# Aronszajn's intermediate Hamiltonians, which keep a few squares of a positive perturbation: 6 electrons in 4 orbitals of [O=CH···H···NO]⁻ with H1 1.15 Å from C and 1.76 Å from N

The reacting complex [O=CH···H···NO]⁻, with H1 1.15 Å from C and 1.76 Å from N, in a straight line. It lies in the xy plane. Bond lengths in Å: C–O3 1.19. We keep 6 electrons in 4 delocalized RHF/6-31G* orbitals, named by their main parts, and freeze the other 26. Filled in the mean field: 1 = σ(H1–C) + p(O3), 2 = πz(C–O3), 3 = σ(H1–C) − p(O3). Empty: 4 = πz*(C–O3). The exchange integrals (pq|pq) listed below are rounded up, to keep the repulsion positive.

H = Σ h_pq E_pq + ½ Σ (pq|rs) (E_pq E_rs − δ_qr E_ps), where E_pq = a†_p↑ a_q↑ + a†_p↓ a_q↓. It is defined by these rounded integrals, in units of 10 millihartree, with h_pq = h_qp and (pq|rs) = (qp|rs) = (rs|pq). Any others are zero.
h11 = −267, h22 = −282, h33 = −274, h44 = −235, h13 = 19, h24 = 23
(11|11) = 60, (11|22) = 40, (11|33) = 43, (11|44) = 47, (22|22) = 59, (22|33) = 55, (22|44) = 52, (33|33) = 63, (33|44) = 48, (44|44) = 56
(12|12) = 2, (13|13) = 12, (14|14) = 4, (23|23) = 3, (24|24) = 16, (34|34) = 2
(11|13) = 9, (11|24) = 6, (22|13) = −9, (22|24) = −10, (33|13) = −11, (33|24) = −12, (44|13) = −2, (44|24) = 1
(12|14) = 2, (12|23) = −1, (12|34) = 1, (13|24) = 9, (14|23) = 1, (14|34) = 1, (23|34) = −1

Proved bounds are rounded outwards, and the gaps between them come from the printed numbers. Means, estimates and other approximate numbers below are rounded one at a time, so a list of them can miss its exact total in the last digit, and one that shows as zero may just be small.

Let E be the lowest energy of 6 electrons in a singlet. The plan is to write H = B + V, where B's spectrum is known and V is positive, and then to keep just enough of V. We use the whole space to decide what to keep. But the proof needs V's action on only a few states, so it also works when there are infinitely many, provided that B has only finitely many levels, and no continuum, below E. Write n1 = E_11, T12 = E_12 + E_21 and so on.

## A trial state

H is small enough to diagonalize numerically, so we use the ground state and its energy to choose a short trial state, allowing up to nine configurations and 30 determinants in all. For an upper bound, mix these configurations, where |2↑2↓⟩ means a†_1↑ a†_1↓ a†_2↑ a†_3↑ a†_3↓ a†_4↓ acting on the vacuum, and so on:
φ1 = |2220⟩
φ2 = |2022⟩
φ3 = |2↑2↓⟩ − |2↓2↑⟩
φ4 = |0222⟩
φ5 = |2202⟩
The determinant |2220⟩ has the energy −2·267 − 2·282 − 2·274 + 60 + 59 + 63 + 4·40 + 4·43 + 4·55 − 2·2 − 2·12 − 2·3 = −946. By the Slater–Condon rules, the lower triangle of ⟨φi|H + 946|φj⟩ is
φ1: 0
φ2: 16, 89
φ3: 0, 22, 110
φ4: 4, 2, −4, 120
φ5: 2, 3, 2, 12, 65
Take ψ = 100 φ1 − 18 φ2 + 3 φ3 − 3 φ4 − 2 φ5. Then ⟨ψ|H + 946|ψ⟩ = −31386 and ⟨ψ|ψ⟩ = 10355, so E ≤ −946 − 31386/10355 ≤ −949.03.

## Choosing the solvable part

Taking V to be the whole repulsion would leave a lowest energy of about −1665, which is far too low. So put only the repulsion of the density's fluctuation into V. That is ½ Σ (pq|rs) δE_pq δE_rs, with each δE measured from its mean in φ1, and an exact Cholesky factorization shows that it is a sum of squares. What it leaves of H is
−916 − 20 n1 − 14 n2 + 8 n3 + 20 n4 − 2 T13 − 5 T24
Squaring a_p ± a_q and its adjoint bounds each ±T_pq by n_p + n_q, by 4 − n_p − n_q, and so by 2. Use the first if φ1 has fewer than two electrons in p and q, the second if it has more, and otherwise 2. Putting those squares into V too leaves
B = −934 − 18 n1 − 14 n2 + 10 n3 + 20 n4

From here on, measure energies from −946, so that the upper bound from ψ is −3.03. With the occupations written in a row, the lowest of B's 10 singlet levels are
−32 for 2220, −22 for 2211, −12 for 2202, 2 for 2121, 6 for 1221, 12 for 2112
Each square that we keep will have rank one, so adding it to B can lift only one level past a given energy. So a tight bound needs a square for each level of B below E. If no level lies between E and the energy of ψ, that is three squares.

## Keeping one square

Since V = H − B is positive, the Cauchy–Schwarz inequality gives V ≥ V|ψ⟩⟨ψ|V/⟨ψ|V|ψ⟩. More generally, for several states u,
V ≥ Σ V|u_j⟩ (S⁻¹)_jk ⟨u_k|V, with S_jk = ⟨u_j|V|u_k⟩,
because the difference is (1 − R)† V (1 − R), for R = Σ |u_j⟩ (S⁻¹)_jk ⟨u_k|V. Call B plus the right-hand side H′. It acts on each u just as H does, so it is best to start with a good trial state.
For the normalized ψ, V has a mean of about 26.7, and Vψ has a length of about 29.3, with 94% of its weight on 2220 and 5.5% on 2022, leaving out any smaller parts.

The lowest levels of H′ are now about −22.00, −12.01 and −3.11. In its lowest state, the part of V that has been left out has a mean of about 45.00.

## The second square

Let w be the lowest state of H′, normalized, and V′ the part of V that is left out. Adding a state χ to the u raises the energy of w by ⟨χ|V′|w⟩²/⟨χ|V′|χ⟩, but the lowest level can't rise past the present second one. For each new square, we evaluate that formula for every configuration of up to six determinants that the u don't already span. The leading candidates are those in the top three, either by that formula or by their weight in w. Here are the leading candidates out of 10 configurations, with computed values.

|2220⟩: weight 0.000 in w, raises its energy by 0.00, new lowest level −22.00
|22↑↓⟩ − |22↓↑⟩: weight 1.000 in w, raises its energy by 45.00, new lowest level −12.01
|2202⟩: weight 0.000 in w, raises its energy by 0.00, new lowest level −22.00
|2↑↓2⟩ − |2↓↑2⟩: weight 0.000 in w, raises its energy by 3.16, new lowest level −20.93
|↑↓22⟩ − |↓↑22⟩: weight 0.000 in w, raises its energy by 2.13, new lowest level −20.84

Take χ1 = |22↑↓⟩ − |22↓↑⟩. For the normalized χ1, V has a mean of about 45.0, and Vχ1 has a length of about 48.3, with 87% of its weight on 2211, 8.4% on 2112 and 4.3% on 1122, leaving out any smaller parts.

The lowest levels of H′ are now about −12.01, −3.11 and 2.05. In its lowest state, the part of V that has been left out has a mean of about 77.04.

## The third square

|2220⟩: weight 0.002 in w, raises its energy by 3.52, new lowest level −10.29
|2202⟩: weight 0.998 in w, raises its energy by 77.04, new lowest level −3.11
|2022⟩: weight 0.000 in w, raises its energy by 0.21, new lowest level −11.92
|0222⟩: weight 0.000 in w, raises its energy by 1.91, new lowest level −11.27

Take χ2 = |2202⟩. For the normalized χ2, V has a mean of about 77.0, and Vχ2 has a length of about 78.5, with 96% of its weight on 2202 and 2.3% on 0222, leaving out any smaller parts.

The lowest levels of H′ are now about −3.11, 2.05 and 3.75. In its lowest state, the part of V that has been left out has a mean of about 0.38.
The lowest level is now within about 12% of the upper bound, which is our rule for stopping.

## Proving the bound

Completing squares in two different orders shows that the number of levels of H′ below L is the number of levels of B below L, less the number of negative eigenvalues of the Weinstein–Aronszajn matrix
W_jk = S_jk + ⟨u_j|V (B − L)⁻¹ V|u_k⟩.
Take L = −3.12, which has three levels of B below it. With the states as written, and not normalized, the lower triangle of W is about
ψ: −79.2
χ1: 0, −90.4
χ2: 105, 0, −583
Gaussian elimination in exact arithmetic, on the unrounded matrix, gives pivots of about −79, −90 and −444, of which three are negative. So H′ has no level below L, and E ≥ −946 − 3.12 = −949.12.

## Result

So −949.12 ≤ E ≤ −949.03 is proved for this Hamiltonian. The window is 0.09 wide (about 0.90 millihartree), against the 3.03 by which the upper bound lies below the mean-field determinant. Diagonalizing in floating point gives E ≈ −949.05, which isn't part of the proof.

# The same method for 4 electrons in 4 orbitals of the molecule BC=C(C)N

The molecule C₃H₈BN (SMILES BC=C(C)N, with its heavy atoms numbered from the left). Bond lengths in Å: B–C2 1.51; C2–C3 1.36. We keep 4 electrons in 4 localized RHF/6-31G orbitals, and freeze the other 34. Filled in the mean field: 1 = σ(B–C2), 2 = π(C2–C3). Empty: 3 = p(B), 4 = σ*(B–C2). The exchange integrals (pq|pq) listed below are rounded up, to keep the repulsion positive.

H = Σ h_pq E_pq + ½ Σ (pq|rs) (E_pq E_rs − δ_qr E_ps), where E_pq = a†_p↑ a_q↑ + a†_p↓ a_q↓. It is defined by these rounded integrals, in units of 10 millihartree, with h_pq = h_qp and (pq|rs) = (qp|rs) = (rs|pq). Any others are zero.
h11 = −212, h22 = −158, h33 = −114, h44 = −107, h14 = 19, h23 = 7
(11|11) = 67, (11|22) = 41, (11|33) = 42, (11|44) = 59, (22|22) = 43, (22|33) = 30, (22|44) = 39, (33|33) = 45, (33|44) = 42, (44|44) = 57
(12|12) = 4, (13|13) = 3, (14|14) = 13, (23|23) = 5, (24|24) = 2, (34|34) = 4
(11|14) = −6, (22|14) = −7, (22|23) = −6, (33|14) = 5, (33|23) = 5, (44|14) = −4
(12|13) = 1, (12|24) = −1, (12|34) = 2, (13|24) = 1, (13|34) = 2, (14|23) = 5

Let E be the lowest energy of 4 electrons in a singlet.

## A trial state

H is small enough to diagonalize numerically, so we use the ground state and its energy to choose a short trial state, allowing up to nine configurations and 30 determinants in all. For an upper bound, mix these configurations, where |2↑↓0⟩ means a†_1↑ a†_1↓ a†_2↑ a†_3↓ acting on the vacuum, and so on:
φ1 = |2200⟩
φ2 = |0202⟩
φ3 = |↑↑↓↓⟩ − 2|↑↓↑↓⟩ + |↑↓↓↑⟩ + |↓↑↑↓⟩ − 2|↓↑↓↑⟩ + |↓↓↑↑⟩
φ4 = |2020⟩
φ5 = |2↑↓0⟩ − |2↓↑0⟩
φ6 = |0220⟩
φ7 = |↑02↓⟩ − |↓02↑⟩
φ8 = |2002⟩
φ9 = |0022⟩
The determinant |2200⟩ has the energy −2·212 − 2·158 + 67 + 43 + 4·41 − 2·4 = −474. By the Slater–Condon rules, the lower triangle of ⟨φi|H + 474|φj⟩ is
φ1: 0
φ2: 13, 196
φ3: 30, 18, 1728
φ4: 5, 0, 18, 96
φ5: 0, 0, 72, 22, 78
φ6: 3, 4, −12, 4, −2, 128
φ7: 0, 0, 72, 42, 18, −2, 410
φ8: 2, 4, −12, 4, 0, 0, −4, 170
φ9: 0, 5, 30, 13, 0, 2, 46, 3, 294
Take ψ = 500 φ1 − 32 φ2 − 9 φ3 − 28 φ4 + 14 φ5 − 10 φ6 + 3 φ7 − 5 φ8 + 2 φ9. Then ⟨ψ|H + 474|ψ⟩ = −436248 and ⟨ψ|ψ⟩ = 253319, so E ≤ −474 − 436248/253319 ≤ −475.72.

## Choosing the solvable part

Taking V to be the whole repulsion would leave a lowest energy of about −749, which is far too low. So put only the repulsion of the density's fluctuation into V. That is ½ Σ (pq|rs) δE_pq δE_rs, with each δE measured from its mean in φ1, and an exact Cholesky factorization shows that it is a sum of squares. What it leaves of H is
−384 − 39.5 n1 − 17 n2 + 1.5 n3 + 51 n4 − 2.5 T14 − 5 T23
Squaring a_p ± a_q and its adjoint bounds each ±T_pq by n_p + n_q, by 4 − n_p − n_q, and so by 2. Use the first if φ1 has fewer than two electrons in p and q, the second if it has more, and otherwise 2. Putting those squares into V too leaves
B = −399 − 39.5 n1 − 17 n2 + 1.5 n3 + 51 n4

From here on, measure energies from −474, so that the upper bound from ψ is −1.72. With the occupations written in a row, the lowest of B's 20 singlet levels are
−38 for 2200, −19.5 for 2110, −1 for 2020, 3 for 1210, 21.5 for 1120
Each square that we keep will have rank one, so adding it to B can lift only one level past a given energy. So a tight bound needs a square for each level of B below E. If no level lies between E and the energy of ψ, that is two squares.

## Keeping one square

For the normalized ψ, V has a mean of about 34.9, and Vψ has a length of about 37.5, with 92% of its weight on 2200, 5.9% on 0202 and 1.6% on 1111, leaving out any smaller parts.

The lowest levels of H′ are now about −19.51, −1.77 and −1.00. In its lowest state, the part of V that has been left out has a mean of about 58.49.

## The second square

Here are the leading candidates out of 20 configurations, with computed values.

|2200⟩: weight 0.001 in w, raises its energy by 0.54, new lowest level −19.34
|2↑↓0⟩ − |2↓↑0⟩: weight 0.999 in w, raises its energy by 58.49, new lowest level −2.74
|2020⟩: weight 0.000 in w, raises its energy by 2.44, new lowest level −19.13
|0202⟩: weight 0.000 in w, raises its energy by 0.00, new lowest level −19.51
|0↑↓2⟩ − |0↓↑2⟩: weight 0.000 in w, raises its energy by 2.27, new lowest level −18.01

Take χ1 = |2↑↓0⟩ − |2↓↑0⟩. For the normalized χ1, V has a mean of about 58.5, and Vχ1 has a length of about 64.9, with 81% of its weight on 2110, 5.7% on 2020, 5.6% on 1111 and 4.0% on 0112, leaving out any smaller parts.

The lowest levels of H′ are now about −2.74, −1.77 and 3.00. In its lowest state, the part of V that has been left out has a mean of about 81.42.

## The third square

|2200⟩: weight 0.001 in w, raises its energy by 29.00, new lowest level −1.77
|2020⟩: weight 0.867 in w, raises its energy by 81.35, new lowest level −1.77
|↑20↓⟩ − |↓20↑⟩: weight 0.000 in w, raises its energy by 0.02, new lowest level −2.73
|↑02↓⟩ − |↓02↑⟩: weight 0.000 in w, raises its energy by 6.42, new lowest level −1.77

Take χ2 = |2020⟩. For the normalized χ2, V has a mean of about 97.0, and Vχ2 has a length of about 104.1, with 87% of its weight on 2020, 8.1% on 1021, 2.2% on 2110 and 1.6% on 0022, leaving out any smaller parts.

The lowest levels of H′ are now about −1.77, 3.00 and 21.50. In its lowest state, the part of V that has been left out has a mean of about 0.04.
The lowest level is now within about 12% of the upper bound, which is our rule for stopping.

## Proving the bound

Take L = −1.78, which has two levels of B below it. With the states as written, and not normalized, the lower triangle of W is about
ψ: −2204
χ1: 184, 364
χ2: 79.2, 2691, 12158
Gaussian elimination in exact arithmetic, on the unrounded matrix, gives pivots of about −2204, 379 and −7030, of which two are negative. So H′ has no level below L, and E ≥ −474 − 1.78 = −475.78.

## Result

So −475.78 ≤ E ≤ −475.72 is proved for this Hamiltonian. The window is 0.06 wide (about 0.60 millihartree), against the 1.72 by which the upper bound lies below the mean-field determinant. Diagonalizing in floating point gives E ≈ −475.75, which isn't part of the proof.

# The same method for 4 electrons in 4 orbitals of the molecule BC=C(C)N with its C2–C3 bond stretched to 1.80 Å

The molecule C₃H₈BN (SMILES BC=C(C)N, with its heavy atoms numbered from the left), with its C2–C3 bond stretched from 1.36 to 1.80 Å. Bond lengths in Å: B–C2 1.51. We keep 4 electrons in 4 localized RHF/6-31G orbitals, and freeze the other 34. Filled in the mean field: 1 = σ(B–C2), 2 = π(B–C2–C3). Empty: 3 = π*(B–C2), 4 = σ*(B–C2). The exchange integrals (pq|pq) listed below are rounded up, to keep the repulsion positive.

H = Σ h_pq E_pq + ½ Σ (pq|rs) (E_pq E_rs − δ_qr E_ps), where E_pq = a†_p↑ a_q↑ + a†_p↓ a_q↓. It is defined by these rounded integrals, in units of 5 millihartree, with h_pq = h_qp and (pq|rs) = (qp|rs) = (rs|pq). Any others are zero.
h11 = −431, h22 = −303, h33 = −232, h44 = −217, h14 = 37, h23 = 22
(11|11) = 135, (11|22) = 88, (11|33) = 85, (11|44) = 117, (22|22) = 81, (22|33) = 67, (22|44) = 80, (33|33) = 88, (33|44) = 87, (44|44) = 112
(12|12) = 11, (13|13) = 4, (14|14) = 25, (23|23) = 14, (24|24) = 4, (34|34) = 8
(11|14) = −13, (11|23) = −5, (22|14) = −13, (22|23) = −12, (33|14) = 6, (33|23) = 8, (44|14) = −7, (44|23) = −1
(12|24) = −2, (12|34) = 7, (13|24) = 3, (13|34) = 3, (14|23) = 14

Let E be the lowest energy of 4 electrons in a singlet.

## A trial state

H is small enough to diagonalize numerically, so we use the ground state and its energy to choose a short trial state, allowing up to nine configurations and 30 determinants in all. For an upper bound, mix these configurations, where |2↑↓0⟩ means a†_1↑ a†_1↓ a†_2↑ a†_3↓ acting on the vacuum, and so on:
φ1 = |2200⟩
φ2 = |↑↑↓↓⟩ − 2|↑↓↑↓⟩ + |↑↓↓↑⟩ + |↓↑↑↓⟩ − 2|↓↑↓↑⟩ + |↓↓↑↑⟩
φ3 = |0202⟩
φ4 = |2020⟩
φ5 = |2↑↓0⟩ − |2↓↑0⟩
φ6 = |↑02↓⟩ − |↓02↑⟩
φ7 = |0220⟩
φ8 = |2002⟩
φ9 = |0022⟩
The determinant |2200⟩ has the energy −2·431 − 2·303 + 135 + 81 + 4·88 − 2·11 = −922. By the Slater–Condon rules, the lower triangle of ⟨φi|H + 922|φj⟩ is
φ1: 0
φ2: 84, 3408
φ3: 25, 42, 387
φ4: 14, 42, 0, 151
φ5: 0, 114, 0, 40, 144
φ6: 0, 144, 0, 66, 50, 744
φ7: 4, −42, 8, 11, 0, −4, 261
φ8: 4, −42, 11, 8, 0, −6, 0, 291
φ9: 0, 84, 14, 25, 0, 78, 4, 4, 556
Take ψ = 200 φ1 − 5 φ2 − 12 φ3 − 19 φ4 + 8 φ5 + 2 φ6 − 3 φ7 − 2 φ8 + 2 φ9. Then ⟨ψ|H + 922|ψ⟩ = −206334 and ⟨ψ|ψ⟩ = 40958, so E ≤ −922 − 206334/40958 ≤ −927.03.

## Choosing the solvable part

Taking V to be the whole repulsion would leave a lowest energy of about −1493, which is far too low. So put only the repulsion of the density's fluctuation into V. That is ½ Σ (pq|rs) δE_pq δE_rs, with each δE measured from its mean in φ1, and an exact Cholesky factorization shows that it is a sum of squares. What it leaves of H is
−784 − 72.5 n1 − 20 n2 + 15 n3 + 102.5 n4 − 5.5 T14 − 10 T23
Squaring a_p ± a_q and its adjoint bounds each ±T_pq by n_p + n_q, by 4 − n_p − n_q, and so by 2. Use the first if φ1 has fewer than two electrons in p and q, the second if it has more, and otherwise 2. Putting those squares into V too leaves
B = −815 − 72.5 n1 − 20 n2 + 15 n3 + 102.5 n4

From here on, measure energies from −922, so that the upper bound from ψ is −5.03. With the occupations written in a row, the lowest of B's 20 singlet levels are
−78 for 2200, −43 for 2110, −8 for 2020, 9.5 for 1210, 44.5 for 2101, 44.5 for 1120
Each square that we keep will have rank one, so adding it to B can lift only one level past a given energy. So a tight bound needs a square for each level of B below E. If no level lies between E and the energy of ψ, that is three squares.

## Keeping one square

For the normalized ψ, V has a mean of about 69.3, and Vψ has a length of about 75.1, with 92% of its weight on 2200, 5.0% on 0202 and 2.5% on 1111, leaving out any smaller parts.

The lowest levels of H′ are now about −43.06, −8.00 and −5.11. In its lowest state, the part of V that has been left out has a mean of about 114.90.

## The second square

Here are the leading candidates out of 20 configurations, with computed values.

|2200⟩: weight 0.003 in w, raises its energy by 1.85, new lowest level −42.50
|2↑↓0⟩ − |2↓↑0⟩: weight 0.997 in w, raises its energy by 114.90, new lowest level −10.84
|2020⟩: weight 0.000 in w, raises its energy by 4.75, new lowest level −42.24
|0202⟩: weight 0.000 in w, raises its energy by 0.01, new lowest level −43.05
|0↑↓2⟩ − |0↓↑2⟩: weight 0.000 in w, raises its energy by 3.88, new lowest level −40.59

Take χ1 = |2↑↓0⟩ − |2↓↑0⟩. For the normalized χ1, V has a mean of about 115.0, and Vχ1 has a length of about 127.7, with 81% of its weight on 2110, 4.9% on 2020, 3.8% on 1021 and 3.8% on 0112, leaving out any smaller parts.

The lowest levels of H′ are now about −10.84, −5.13 and 9.50. In its lowest state, the part of V that has been left out has a mean of about 136.88.

## The third square

|2200⟩: weight 0.002 in w, raises its energy by 65.76, new lowest level −5.16
|2020⟩: weight 0.885 in w, raises its energy by 136.73, new lowest level −5.16
|↑20↓⟩ − |↓20↑⟩: weight 0.000 in w, raises its energy by 0.06, new lowest level −10.81
|↑02↓⟩ − |↓02↑⟩: weight 0.000 in w, raises its energy by 8.68, new lowest level −6.91

Take χ2 = |2020⟩. For the normalized χ2, V has a mean of about 159.0, and Vχ2 has a length of about 172.8, with 85% of its weight on 2020, 7.3% on 1021, 2.7% on 2110 and 2.1% on 0022, leaving out any smaller parts.

The lowest levels of H′ are now about −5.16, 9.50 and 44.50. In its lowest state, the part of V that has been left out has a mean of about 0.09.
The lowest level is now within about 12% of the upper bound, which is our rule for stopping.

## Proving the bound

Take L = −5.16, which has three levels of B below it. With the states as written, and not normalized, the lower triangle of W is about
ψ: −2110
χ1: −1030, −1004
χ2: −4116, −2307, −8746
Gaussian elimination in exact arithmetic, on the unrounded matrix, gives pivots of about −2110, −502 and −540, of which three are negative. So H′ has no level below L, and E ≥ −922 − 5.16 = −927.16.

## Result

So −927.16 ≤ E ≤ −927.03 is proved for this Hamiltonian. The window is 0.13 wide (about 0.65 millihartree), against the 5.03 by which the upper bound lies below the mean-field determinant. Diagonalizing in floating point gives E ≈ −927.11, which isn't part of the proof.

# The same method for one B=C bond of the molecule BC=C(C)N with its C2–C3 bond stretched to 2.15 Å

The molecule C₃H₈BN (SMILES BC=C(C)N, with its heavy atoms numbered from the left), with its C2–C3 bond stretched from 1.36 to 2.15 Å. Bond lengths in Å: B–C2 1.51. We keep 4 electrons in 4 localized RHF/6-31G orbitals, and freeze the other 34. Filled in the mean field: 1 = σ(B–C2), 2 = π(B–C2). Empty: 3 = π*(B–C2), 4 = σ*(B–C2). The exchange integrals (pq|pq) listed below are rounded up, to keep the repulsion positive.

H = Σ h_pq E_pq + ½ Σ (pq|rs) (E_pq E_rs − δ_qr E_ps), where E_pq = a†_p↑ a_q↑ + a†_p↓ a_q↓. It is defined by these rounded integrals, in units of 5 millihartree, with h_pq = h_qp and (pq|rs) = (qp|rs) = (rs|pq). Any others are zero.
h11 = −441, h22 = −317, h33 = −240, h44 = −225, h14 = 38, h23 = 30, h34 = −1
(11|11) = 134, (11|22) = 94, (11|33) = 86, (11|44) = 116, (22|22) = 87, (22|33) = 73, (22|44) = 84, (33|33) = 88, (33|44) = 88, (44|44) = 111
(12|12) = 13, (13|13) = 4, (14|14) = 25, (23|23) = 18, (24|24) = 5, (34|34) = 8
(11|14) = −14, (11|23) = −8, (22|14) = −14, (22|23) = −14, (33|14) = 4, (33|23) = 6, (44|14) = −6, (44|23) = −2
(12|13) = −1, (12|24) = −3, (12|34) = 8, (13|24) = 4, (13|34) = 2, (14|23) = 16

Let E be the lowest energy of 4 electrons in a singlet.

## A trial state

H is small enough to diagonalize numerically, so we use the ground state and its energy to choose a short trial state, allowing up to nine configurations and 30 determinants in all. For an upper bound, mix these configurations, where |2↑↓0⟩ means a†_1↑ a†_1↓ a†_2↑ a†_3↓ acting on the vacuum, and so on:
φ1 = |2200⟩
φ2 = |↑↑↓↓⟩ − 2|↑↓↑↓⟩ + |↑↓↓↑⟩ + |↓↑↑↓⟩ − 2|↓↑↓↑⟩ + |↓↓↑↑⟩
φ3 = |2020⟩
φ4 = |0202⟩
φ5 = |2↑↓0⟩ − |2↓↑0⟩
φ6 = |↑02↓⟩ − |↓02↑⟩
φ7 = |2002⟩
φ8 = |0022⟩
φ9 = |0220⟩
The determinant |2200⟩ has the energy −2·441 − 2·317 + 134 + 87 + 4·94 − 2·13 = −945. By the Slater–Condon rules, the lower triangle of ⟨φi|H + 945|φj⟩ is
φ1: 0
φ2: 96, 3432
φ3: 18, 48, 141
φ4: 25, 48, 0, 385
φ5: 2, 102, 42, 0, 148
φ6: 0, 156, 60, 0, 56, 728
φ7: 5, −48, 8, 13, 0, −4, 272
φ8: 0, 96, 25, 18, 0, 76, 4, 550
φ9: 4, −48, 13, 8, 2, −6, 0, 5, 262
Take ψ = 500 φ1 − 13 φ2 − 64 φ3 − 30 φ4 + 17 φ5 + 6 φ6 − 8 φ7 + 5 φ8 − 6 φ9. Then ⟨ψ|H + 945|ψ⟩ = −1664250 and ⟨ψ|ψ⟩ = 257799, so E ≤ −945 − 1664250/257799 ≤ −951.45.

## Choosing the solvable part

Taking V to be the whole repulsion would leave a lowest energy of about −1550, which is far too low. So put only the repulsion of the density's fluctuation into V. That is ½ Σ (pq|rs) δE_pq δE_rs, with each δE measured from its mean in φ1, and an exact Cholesky factorization shows that it is a sum of squares. What it leaves of H is
−818 − 73 n1 − 16.5 n2 + 19 n3 + 100.5 n4 − 7.5 T14 − 9.5 T23 − T34
Squaring a_p ± a_q and its adjoint bounds each ±T_pq by n_p + n_q, by 4 − n_p − n_q, and so by 2. Use the first if φ1 has fewer than two electrons in p and q, the second if it has more, and otherwise 2. Putting those squares into V too leaves
B = −852 − 73 n1 − 16.5 n2 + 18 n3 + 99.5 n4

From here on, measure energies from −945, so that the upper bound from ψ is −6.45. With the occupations written in a row, the lowest of B's 20 singlet levels are
−86 for 2200, −51.5 for 2110, −17 for 2020, 5 for 1210, 30 for 2101, 39.5 for 1120
Each square that we keep will have rank one, so adding it to B can lift only one level past a given energy. So a tight bound needs a square for each level of B below E. If no level lies between E and the energy of ψ, that is three squares.

## Keeping one square

For the normalized ψ, V has a mean of about 75.3, and Vψ has a length of about 81.2, with 93% of its weight on 2200, 3.8% on 0202 and 2.4% on 1111, leaving out any smaller parts.

The lowest levels of H′ are now about −51.55, −17.15 and −6.53. In its lowest state, the part of V that has been left out has a mean of about 125.21.

## The second square

Here are the leading candidates out of 20 configurations, with computed values.

|2200⟩: weight 0.002 in w, raises its energy by 0.26, new lowest level −51.48
|2↑↓0⟩ − |2↓↑0⟩: weight 0.998 in w, raises its energy by 125.20, new lowest level −19.73
|2020⟩: weight 0.000 in w, raises its energy by 5.19, new lowest level −50.67
|↑20↓⟩ − |↓20↑⟩: weight 0.000 in w, raises its energy by 4.63, new lowest level −49.18
|↑↓↑↓⟩ − |↑↓↓↑⟩ − |↓↑↑↓⟩ + |↓↑↓↑⟩: weight 0.000 in w, raises its energy by 1.64, new lowest level −50.66

Take χ1 = |2↑↓0⟩ − |2↓↑0⟩. For the normalized χ1, V has a mean of about 125.5, and Vχ1 has a length of about 138.1, with 83% of its weight on 2110, 4.6% on 2020, 4.1% on 1021 and 3.3% on 0112, leaving out any smaller parts.

The lowest levels of H′ are now about −19.73, −6.53 and 5.00. In its lowest state, the part of V that has been left out has a mean of about 139.38.

## The third square

|2200⟩: weight 0.019 in w, raises its energy by 83.19, new lowest level −6.54
|2020⟩: weight 0.883 in w, raises its energy by 139.23, new lowest level −6.54
|↑20↓⟩ − |↓20↑⟩: weight 0.000 in w, raises its energy by 0.06, new lowest level −19.70
|↑02↓⟩ − |↓02↑⟩: weight 0.000 in w, raises its energy by 6.95, new lowest level −16.63

Take χ2 = |2020⟩. For the normalized χ2, V has a mean of about 158.0, and Vχ2 has a length of about 172.0, with 84% of its weight on 2020, 6.1% on 1021, 3.0% on 2110 and 2.6% on 1111, leaving out any smaller parts.

The lowest levels of H′ are now about −6.54, 5.00 and 29.97. In its lowest state, the part of V that has been left out has a mean of about 0.08.
The lowest level is now within about 12% of the upper bound, which is our rule for stopping.

## Proving the bound

Take L = −6.54, which has three levels of B below it. With the states as written, and not normalized, the lower triangle of W is about
ψ: −1581
χ1: −251, −585
χ2: 355, −695, −2231
Gaussian elimination in exact arithmetic, on the unrounded matrix, gives pivots of about −1581, −545 and −1116, of which three are negative. So H′ has no level below L, and E ≥ −945 − 6.54 = −951.54.

## Result

So −951.54 ≤ E ≤ −951.45 is proved for this Hamiltonian. The window is 0.09 wide (about 0.45 millihartree), against the 6.45 by which the upper bound lies below the mean-field determinant. Diagonalizing in floating point gives E ≈ −951.50, which isn't part of the proof.